Error bounds on the dipole moment μ_z of divinyl ether

Divinyl ether, C₄H₆O, is the planar all-trans zigzag CH₂–CH–O–CH–CH₂, numbered 1 to 5 in that order. Its chain bonds lie in the yz plane at ±30° to +y, with the even atoms towards +z, and all its angles are 120°. Its bonds, and their symmetric copies, are C1–C2 = 1.34, C2–O3 = 1.36 and C–H = 1.09 Å. Ĥ is the Coulomb Hamiltonian of 6 π electrons (32 more are frozen) in 5 orbitals: π₁² π₂² π₃² of Hartree–Fock (RHF) in cc-pVDZ, and the 2 virtual π combinations closest to the STO-3G space. Its rounded integrals define a finite-basis problem, not the continuum one. Energies are in mEh, with totals counted from E(RHF) = −229.778 Eh. The Fock levels are π₁ −621 (70% on O3), π₂ −390, π₃ −320 (28% each on C1 and C5), π₄ 271 and π₅ 316 (26% each on C2 and C4). Percentages are uncertified weights of orbitals on atoms and, below, of vectors in excitations i → a of the RHF determinant (only the largest are listed).

ψ is the lowest of 28 ¹A₁ states (in C₂v), and A is the dipole moment μ_z, Σqz over all charges q, about the centre of nuclear charge (in D). Operators are projected on these states. Atomic orbitals are the valence STO-3G functions, projected on the active orbitals and Löwdin-orthogonalized. Enclose ⟨A⟩ in ψ from the means E, a and standard deviations σ, Δ of Ĥ, A in trial states φ: the normalized Møller–Plesset wavefunctions through a given order. A sharp floor under the second level may be used. Bounds are rounded outwards. Widths are taken from the printed bounds; other table entries, intermediate steps and diagnostics use unrounded values.

As an exception, ratios quoted in the text come from the printed numbers. Bounds on sin θ and the margin after ± are rounded up, and the worst-case cos θ down.

The one-electron matrix of A has the rounded eigenvalues −1.97, −1.88, 1.17, 1.29, 1.39, and the frozen electrons add 0.29. Filling the unrounded ones from either end with 3 pairs gives A₋ = −5.1 ≤ A ≤ A₊ = 8. Shell by shell, RHF gives 0.2946 (frozen electrons) + 2×0.6013 (π₁) − 2×0.3179 (π₂) + 2×0.3853 (π₃) ≈ 1.632. The determinant's Δ² = 2×1.59² (π₂ → π₄) + 2×1.18² (π₁ → π₅) + 2×1.16² (π₃ → π₅) ≈ 3.2², and its σ² = 199² is 38% π₂ π₃ → π₄ π₅, 14% π₂² → π₄² and 12% π₃² → π₅². The second ¹A₁ level (22% π₃² → π₄²), rounded down, is β = 354. A verified Cholesky factorization of Ĥ − β plus a rank-one term proves that only ψ lies below it (this step needs the whole matrix, and is not timed below).

Write ψ = φ cos θ + χ sin θ, with χ ⊥ φ. Any admixture of levels above β adds to the spread of φ's energy, so (Temple, Eckart) tan θ ≤ σ/(β − E), which for order 1 is 88.39/(354 + 41.3): at worst, sin θ = 0.2183 and cos θ = 0.9758. If B ⪰ 0 has mean b in φ, Cauchy–Schwarz gives ⟨B⟩ ≥ ⟨ψ|B|φ⟩²/b ≥ (b cos θ − Δ sin θ)²/b for a positive bracket (Weinhold). Here a = 1.62 and Δ = 2.915. For B = A + 5.1 the bracket is 6.72×0.9758 − 2.915×0.2183 = 5.92, so ⟨A⟩ ≥ −5.1 + 5.92²/6.72 ≈ 0.1. For B = 8 − A the bracket is 6.38×0.9758 − 2.915×0.2183 = 5.59, so ⟨A⟩ ≤ 8 − 5.59²/6.38 ≈ 3.2. Without Δ, the bound a ± (A₊ − A₋) sin θ = 1.62 ± 2.86 is 1.8 times as wide.

The same steps for each trial state, with the milliseconds taken to find it, give:
φ | dimension | ms | E | σ | a | Δ | sin θ ≤ | lower | upper
RHF | 1 | <0.1 | 0.0 | 199 | 1.63 | 3.24 | 0.490 | −2.4 | 5.6
order 1 | 16 | <0.1 | −41.3 | 88.4 | 1.62 | 2.91 | 0.219 | 0.1 | 3.2
order 2 | 28 | 0.1 | −49.5 | 42.0 | 1.58 | 2.77 | 0.104 | 0.9 | 2.3
order 3 | 28 | 0.1 | −51.3 | 20.8 | 1.56 | 2.71 | 0.0512 | 1.26 | 1.85
order 4 | 28 | 0.2 | −51.7 | 10.3 | 1.54 | 2.68 | 0.0254 | 1.40 | 1.69
order 6 | 28 | 0.2 | −51.8 | 2.31 | 1.536 | 2.66 | 0.00569 | 1.505 | 1.567
order 8 | 28 | 0.3 | −51.8 | 0.413 | 1.535 | 2.66 | 0.00102 | 1.529 | 1.541

The RHF value, 1.6319, is first excluded by order 6, and order 8 proves that correlation in this space lowers ⟨A⟩ by 0.090 to 0.103 D. ⟨A⟩ is positive, as order 1 is the first to prove. The width at order 8 is 12% of 0.0970, the distance from RHF's 1.6319 to the uncertified true 1.5349.

Diagonalization (uncertified) gives E₀ = −51.76 and ⟨A⟩ = 1.5349, and locates the slack. For some of the trial states, the table compares the bound on sin θ that an exact E₀ would allow with the true value, and then shows what the error χ is made of and how much it changes ⟨A⟩:
φ | E − E₀ | Eckart's √((E − E₀)/(β − E₀)) | true sin θ | χ | unsigned cosine of χ and (A − a)φ | linear term, sin 2θ ⟨χ, Aφ⟩ | ⟨A⟩ − a
order 1 | 10 | 0.17 | 0.12 | 88% doubles | 0.13 | −0.089 | −0.087
order 2 | 2.2 | 0.075 | 0.055 | 75% doubles | 0.15 | −0.045 | −0.045
order 3 | 0.48 | 0.035 | 0.025 | 61% doubles | 0.15 | −0.020 | −0.020
order 4 | 0.10 | 0.016 | 0.011 | 46% doubles | 0.14 | −0.0084 | −0.0084
order 6 | 0.0042 | 0.0033 | 0.0019 | 73% quadruples | 0.12 | −0.0012 | −0.0012

At order 2, the bound on sin θ is 1.9 times the truth: it allows for an error only 406 above E₀, while the root-mean-square excitation is 770. For order 2, (A − a)φ is 97% singles and χ mainly doubles, and taking the two as parallel overstates the linear term 6.7-fold.

With order 8's sin θ ≤ 0.00102, other observables are bounded too:
observable | range | RHF | a | Δ | lower | upper
O3–C4 π bond order, ½(u†v + v†u) summed over spin, for their atomic p_x orbitals u and v, averaged over its C₂v images | [−0.71, 0.71] | 0.3022 | 0.2948 | 0.308 | 0.2941 | 0.2955
number of promoted electrons, the total occupation of the orbitals that RHF leaves empty | [0, 4] | 0 | 0.1355 | 0.511 | 0.1344 | 0.1366

Varying C2–O3, with new orbitals, order 8 gives:
C2–O3 | β − E | σ | sin θ ≤ | range | a | Δ | lower | upper
1.20 Å | 389 | 0.370 | 0.000952 | [−5.4, 7.6] | 1.273 | 2.70 | 1.267 | 1.278
1.36 Å | 406 | 0.413 | 0.00102 | [−5.1, 8] | 1.535 | 2.66 | 1.529 | 1.541
1.50 Å | 416 | 0.433 | 0.00105 | [−5.4, 8.3] | 1.751 | 2.62 | 1.745 | 1.757
1.60 Å | 420 | 0.441 | 0.00105 | [−5.6, 8.4] | 1.885 | 2.60 | 1.879 | 1.891

So ⟨A⟩ rises at each step from 1.20 Å to 1.60 Å.